Weighted clusters for the spin-1 XY model with single-ion anisotropy on the diamond-decorated diamond lattice, J = (1, 0.3), Δ = 0, D = 4

Spins 1 sit on the infinite diamond lattice with every bond replaced by a bonded pair of sites, each joined to both its ends. Its 3D cell has ten sites (A1, A2, B1 to B8), and B1(0,−1,0) is B1 shifted by (0,−1,0) cells. Each cell's 20 bonds form two symmetry classes:
class 1, J₁ = 1: A1–B1, A1–B2, A1–B3, A1–B4, A1–B5, A1–B6, A1–B7, A1–B8, A2–B1(0,−1,0), A2–B2, A2–B3(−1,0,0), A2–B4, A2–B5(0,−1,0), A2–B6(−1,0,0), A2–B7(0,0,1), A2–B8(0,0,1) (making a connected net)
class 2, J₂ = 0.3: B1–B5, B2–B4, B3–B6, B7–B8 (making dimers)
H = Σ J (SˣᵢSˣⱼ + SʸᵢSʸⱼ + Δ SᶻᵢSᶻⱼ) + D Σ (Sᶻᵢ)² counts each bond once, with Δ = 0, D = 4 and ħ = 1. Bound the ground-state energy per site, e.

Bounds are rounded outwards (lower ones down, upper ones up), and the levels in the term-by-term sum down. Unless stated otherwise, gaps and percentages come from the printed numbers.

Let t₁, t₂ be the means of ⟨SˣSˣ + SʸSʸ⟩ over each class, z₁, z₂ those of ⟨SᶻSᶻ⟩ over each class and q(A), q(B) those of ⟨(Sᶻ)²⟩ over each letter's sites. Then e = 1.6 t₁ + 0.12 t₂ + 0.8 q(A) + 3.2 q(B). One bond splits by its total Sᶻ, with levels ±√2, 0, −1, 1, 0 in class 1; ±√0.18, 0, −0.3, 0.3, 0 in class 2. (Sᶻ)² is 0 or 1. Term by term, e ≥ −(8/5) × 1.4143 − (2/5) × 0.4243 = −2.4326.

Any state bounds e from above. These repeat a unit along the given cell vectors, perhaps with commuting or disjoint gates on top, so that interval arithmetic can evaluate them on the infinite lattice.
optimized unit | repeated by | e ≤
ten unentangled spins | (1,0,0) (0,1,0) (0,0,1) | −0.2796
one 10-site cluster | (1,0,0) (0,1,0) (0,0,1) | −0.3485
two 10-site clusters joined by four 3-site gates | (1,0,0) (1,−1,1) (0,1,1) | −0.3755

For Anderson's cluster bound, spread one cell's total couplings, 16 for t₁, 1.2 for t₂, 0 for z₁, 0 for z₂, 8 for q(A) and 32 for q(B), over the matching terms in a cluster, to make an operator W. Averaged over its symmetry copies, ⟨W⟩ = 10e in the ground state, so e ≥ λ/10 for its lowest eigenvalue λ. The weights can be tuned, and other terms added with weights that cancel over equivalent places, since neither changes that average. These are three of 9 clusters tried with tuned weights, each the best trade-off of bound and simplicity in its size range:
I, a class-2 bond with its two neighbours: B1, B5, A1, A2(0,1,0)
II, A1 with five of its eight neighbours and one further site: A1, B1, B5, A2(0,1,0), B2, B6, B8
III, A1 with seven of its eight neighbours and one further site: A1, B1, B2, B6, B8, B3, B4, B7, A2(0,1,0)

The table has certified lower bounds on e, with the number of free weights in brackets. The gap is from a row's best bound to the best trial state's energy, relative to 3.0422, that state's depth below the infinite-temperature energy 8/3.
cluster | sites | bonds by class | equal weights | tuned weights | added pair terms | added three-site terms | gap | seconds
I | 4 | 4+1 | −0.6257 | none free | none free | none free | 8.2% | 0.2
II | 7 | 7+1 | −0.6054 | −0.5326 (11) | −0.5301 (18) | −0.5294 (50) | 5.1% | 2
III | 9 | 8+3 | −0.6147 | −0.4945 (9) | −0.4891 (24) | not run | 3.7% | 10
On III, tuned weights close 50% of the gap from −0.6147 and added pair terms 2.3%.

Number the sites of III from 1 to 9. Each row's terms share its weight evenly.
for | terms | equal weight | mean in a ground state of that W | tuned weight
t₁ | 1–2 | 2 | −0.718 | 3.83
t₁ | 1–3, 1–4, 1–5 | 6 | −0.659 | 4.62
t₁ | 1–6, 1–7, 1–8 | 6 | −0.659 | 4.62
t₁ | 2–9 | 2 | −0.781 | 2.93
t₂ | 3–7, 4–6, 5–8 | 1.2 | 0.254 | 1.2
z₁ | 1–2 | 0 | −0.047 | −1.229
z₁ | 1–3, 1–4, 1–5 | 0 | −0.044 | 3.108
z₁ | 1–6, 1–7, 1–8 | 0 | −0.044 | 3.109
z₁ | 2–9 | 0 | −0.075 | −4.988
z₂ | 3–7, 4–6, 5–8 | 0 | −0.0004 | 0
q(A) | 1 | 4 | 0.319 | 8.456
q(A) | 9 | 4 | 0.094 | −0.456
q(B) | 2 | 32/7 | 0.159 | 16.912
q(B) | 3, 4, 5 | 96/7 | 0.076 | 7.544
q(B) | 6, 7, 8 | 96/7 | 0.076 | 7.544
Equal weights let q(B) be 0.076 on site 6 but 0.159 on the equivalent site 2. Tuning gives these two terms the weights 2.5 and 17, and both means become 0.092 in a mixture of the tuned W's lowest states. For total Sᶻ = 0, 1, 2, 3, 4, W's lowest levels are −4.9447, −4.9447, −3.5755, −1.5216, 0.9599, and no other sector goes below the least of them. With these rounded weights, interval Cholesky factorization proves W ≥ −4.9448, so e ≥ −0.4945.

That optimum still tells apart operators that the lattice makes equivalent. Added terms equalize the sets (a), (b) and (c) in turn, each the best of up to four tried, using five of the 15 further free weights.
set | added terms | mean just before its turn | weight
(a) | Sᶻ₂Sᶻ₃, Sᶻ₂Sᶻ₄, Sᶻ₂Sᶻ₅ | −0.004 | 11.805
(a) | Sᶻ₃Sᶻ₄, Sᶻ₃Sᶻ₅, Sᶻ₄Sᶻ₅ | −0.007 | −4.526
(a) | Sᶻ₆Sᶻ₇, Sᶻ₆Sᶻ₈, Sᶻ₇Sᶻ₈ | −0.007 | −7.279
(b) | SˣSˣ + SʸSʸ on 2–6, 2–7, 2–8 | 0.361 | −1.269
(b) | SˣSˣ + SʸSʸ on 3–6, 3–8, 4–7, 4–8, 5–6, 5–7 | 0.417 | 1.269
(c) | SˣSˣ + SʸSʸ on 2–3, 2–4, 2–5 | 0.376 | −0.349
(c) | SˣSˣ + SʸSʸ on 3–4, 3–5, 4–5 | 0.386 | 0.176
(c) | SˣSˣ + SʸSʸ on 6–7, 6–8, 7–8 | 0.384 | 0.173
The 15 earlier weights are now 2.28, 5.474, 6.532, 1.714, 1.2, 7.308, −2.254, −7.27, 2.216, 0, 8.372, −0.372, 17.784, 5.953, 8.263. With this rounding, W ≥ −4.8980, so e ≥ −0.4898, a gain of 0.0047. With unrounded weights, the three steps bring 26.1%, 70.5% and 3.4% of the gain. The table's −0.4891 comes from a separate certificate, with all 24 free weights tuned to seven decimals.

The best lower bound is the table's entry for III with added pair terms, whose certificate isn't printed. So −0.4891 ≤ e ≤ −0.3755, which is 0.0959 to 0.2095 below the unentangled state's −0.2796. Diagonalizing 10 sites with periods (1,0,0) (0,1,0) (0,0,1) gives an uncertified −0.4742.
uncertified mean | optimum of cluster III | best trial state | difference × coefficient in e
t₁ | −0.6436 | −0.5985 | 0.0722
t₂ | 0.3150 | 0.3115 | −0.0004
z₁ | −0.0333 | −0.0224 | 0.0000
z₂ | −0.0001 | 0.0024 | 0.0000
q(A) | 0.2585 | 0.2803 | 0.0174
q(B) | 0.0925 | 0.1002 | 0.0246
The last column adds up to 0.1138, which differs from cluster III's gap of 0.1136 owing to rounding.

Retuning cluster II, without added terms, at other values of D gives these bounds, beside some of its uncertified means:
D | e ≥ | q(A) | q(B)
1 | −1.2058 | 0.46 | 0.32
2 | −0.9051 | 0.40 | 0.22
3 | −0.6868 | 0.32 | 0.15
5 | −0.4258 | 0.17 | 0.07
6 | −0.3512 | 0.12 | 0.05
8 | −0.2582 | 0.07 | 0.03
Used as a trial state at another D, the original ground state has energy e + (0.2 q(A) + 0.8 q(B))(D − 4), which can't be below that row's bound. Since e ≤ −0.3755, D = 8 gives 0.2 q(A) + 0.8 q(B) ≥ (−0.2582 + 0.3755)/4 ≥ 0.029 and D = 2 gives 0.2 q(A) + 0.8 q(B) ≤ (−0.9051 + 0.3755)/(−2) ≤ 0.265.